Effective mass along ∇y from the ground state's density, in an orthorhombic lattice with space group Pnma

In the infinite continuum, H = −∇² + (∇²√ρ)/√ρ has ground state √ρ, where

ρ = 1 − 0.5 C₁ − 0.5 C₂ + 0.5 C₃
C₁ = cos x cos z
C₂ = sin y sin z
C₃ = sin x sin y cos z

The coordinates are the phases of the reciprocal basis vectors, in which ∇² = ∂x² + 1.5∂y² + 2∂z². For small k along ∇y the lowest band is φ|k|². Bound φ = m/m*, which is also a mean-field condensate's superfluid fraction at this density.

Bounds are rounded outwards (lower ones down, upper ones up). Percentages come from the printed numbers.

For periodic u, the state √ρ exp(iκ(y + u)) has energy κ²J, where J = ⟨ρ|∇(y + u)|²⟩ is a mean over the cell. The best u is exact to order κ², so φ = min J/1.5. Subdividing the cell proves 0.13 ≤ ρ ≤ 1.87, so φ ≥ 0.13. By Cauchy–Schwarz, any conserved current also gives a lower bound. A uniform one gives φ ≥ 1/⟨1/ρ⟩ ≥ 0.79, and straight streamlines (Leggett) the mean of each line's harmonic mean, φ ≥ 0.89. At fixed y, ρ averages to 1, so no u(y) improves on φ ≤ 1.

Any u has a residual r = ∇·ρ∇(y + u), and correcting it would lower J by exactly ⟨r (−∇·ρ∇)⁻¹ r⟩. Replacing ρ there by its extremes puts the minimum between J − R/0.13 and J − R/1.87, where R = ⟨r (−∇²)⁻¹ r⟩. These ten waves are needed, with −∇²f = tf:

wave | t | mean square
f₁ = cos y sin z | 3.5 | 1/4
f₂ = sin x cos y cos z | 4.5 | 1/8
f₃ = sin 2x cos y | 5.5 | 1/4
f₄ = sin 2y | 6 | 1/2
f₅ = cos 2x sin 2y | 10 | 1/4
f₆ = cos x cos y sin 2z | 10.5 | 1/8
f₇ = sin 2x cos y cos 2z | 13.5 | 1/8
f₈ = sin 2y cos 2z | 14 | 1/4
f₉ = sin x sin 2y sin 2z | 15 | 1/8
f₁₀ = cos 2x sin 2y cos 2z | 18 | 1/8

∇y·∇C₁ = 0, ∇y·∇C₂ = 1.5 f₁ and ∇y·∇C₃ = 1.5 f₂. So u = 0 has r = −0.75 f₁ + 0.75 f₂ and R = 0.75²×(1/4)/3.5 + 0.75²×(1/8)/4.5 ≈ 0.05580, giving 0.713 ≤ φ ≤ 0.981, which gains nothing from below. Next vary u in f₁ and f₂.

−∇·(C₁∇f₁) = (11/4) f₆
−∇·(C₂∇f₁) = (3/4) f₄ − (7/4) f₈
−∇·(C₃∇f₁) = (7/4) f₉
−∇·(C₁∇f₂) = (7/8) f₃ + (15/8) f₇
−∇·(C₂∇f₂) = 2 f₉
−∇·(C₃∇f₂) = (3/8) f₄ − (5/8) f₅ + (7/8) f₈ − (9/8) f₁₀

With coefficients c₁ and c₂, J = 1.5 + 0.375 c₁ − 0.1875 c₂ + 0.875 c₁² + 0.5625 c₂². Near its minimum, u = −0.21 f₁ + 0.17 f₂ has J ≈ 1.4442 and
r = −0.015 f₁ − 0.015 f₂ + 0.074375 f₃ − 0.110625 f₄ + 0.053125 f₅ − 0.28875 f₆ + 0.159375 f₇ + 0.109375 f₈ + 0.35375 f₉ + 0.095625 f₁₀.
Then R ≈ 0.00391 (its largest parts being 27% from f₉, 26% from f₄ and 25% from f₆), so 0.942 ≤ φ ≤ 0.962. The best u has the symmetry of ∇y·∇ρ, and all such waves up to a cutoff give:

symmetrized waves in u | J/1.5 ≤ | φ ≥ | φ ≤ | width/(1 − φ) | time
2 with t ≤ 4.5 | 0.963 | 0.942 | 0.962 | 49% | 5 ms
5 with t ≤ 7.5 | 0.962 | 0.946 | 0.961 | 37% | 0.7 ms
11 with t ≤ 13.5 | 0.9609 | 0.9527 | 0.9603 | 19% | 0.7 ms
25 with t ≤ 22 | 0.9597 | 0.9585 | 0.9597 | 3.0% | 0.9 ms
56 with t ≤ 36 | 0.95950 | 0.95930 | 0.95949 | 0.47% | 5 ms
128 with t ≤ 60 | 0.959464 | 0.959438 | 0.959463 | 0.062% | 3 ms
284 with t ≤ 102 | 0.9594590 | 0.9594567 | 0.9594588 | 0.0052% | 14 ms
513 with t ≤ 150 | 0.95945846 | 0.95945814 | 0.95945843 | 0.00072% | 29 ms

So 1.04225463 ≤ m*/m ≤ 1.04225496. Second order in ρ − 1 gives 1 − 0.05580/1.5, which is provably too high, by about 8.2% of 1 − φ. Along ∇x, φ lies in [0.9696, 0.9697], so that direction is lighter. Along ∇z, φ lies in [0.8984, 0.8985], so that direction is heavier.

Changing the modulation gives:

ρ | second order | certified φ
1 − 0.25 C₁ − 0.25 C₂ + 0.25 C₃ | 0.9907 | [0.9905, 0.9906]
1 − 0.5 C₂ + 0.5 C₃ | 0.9628 | [0.9608, 0.9609]
1 − 0.5 C₁ + 0.5 C₃ | 0.9896 | [0.9889, 0.9890]
1 − 0.5 C₁ − 0.5 C₂ | 0.9732 | [0.9715, 0.9716]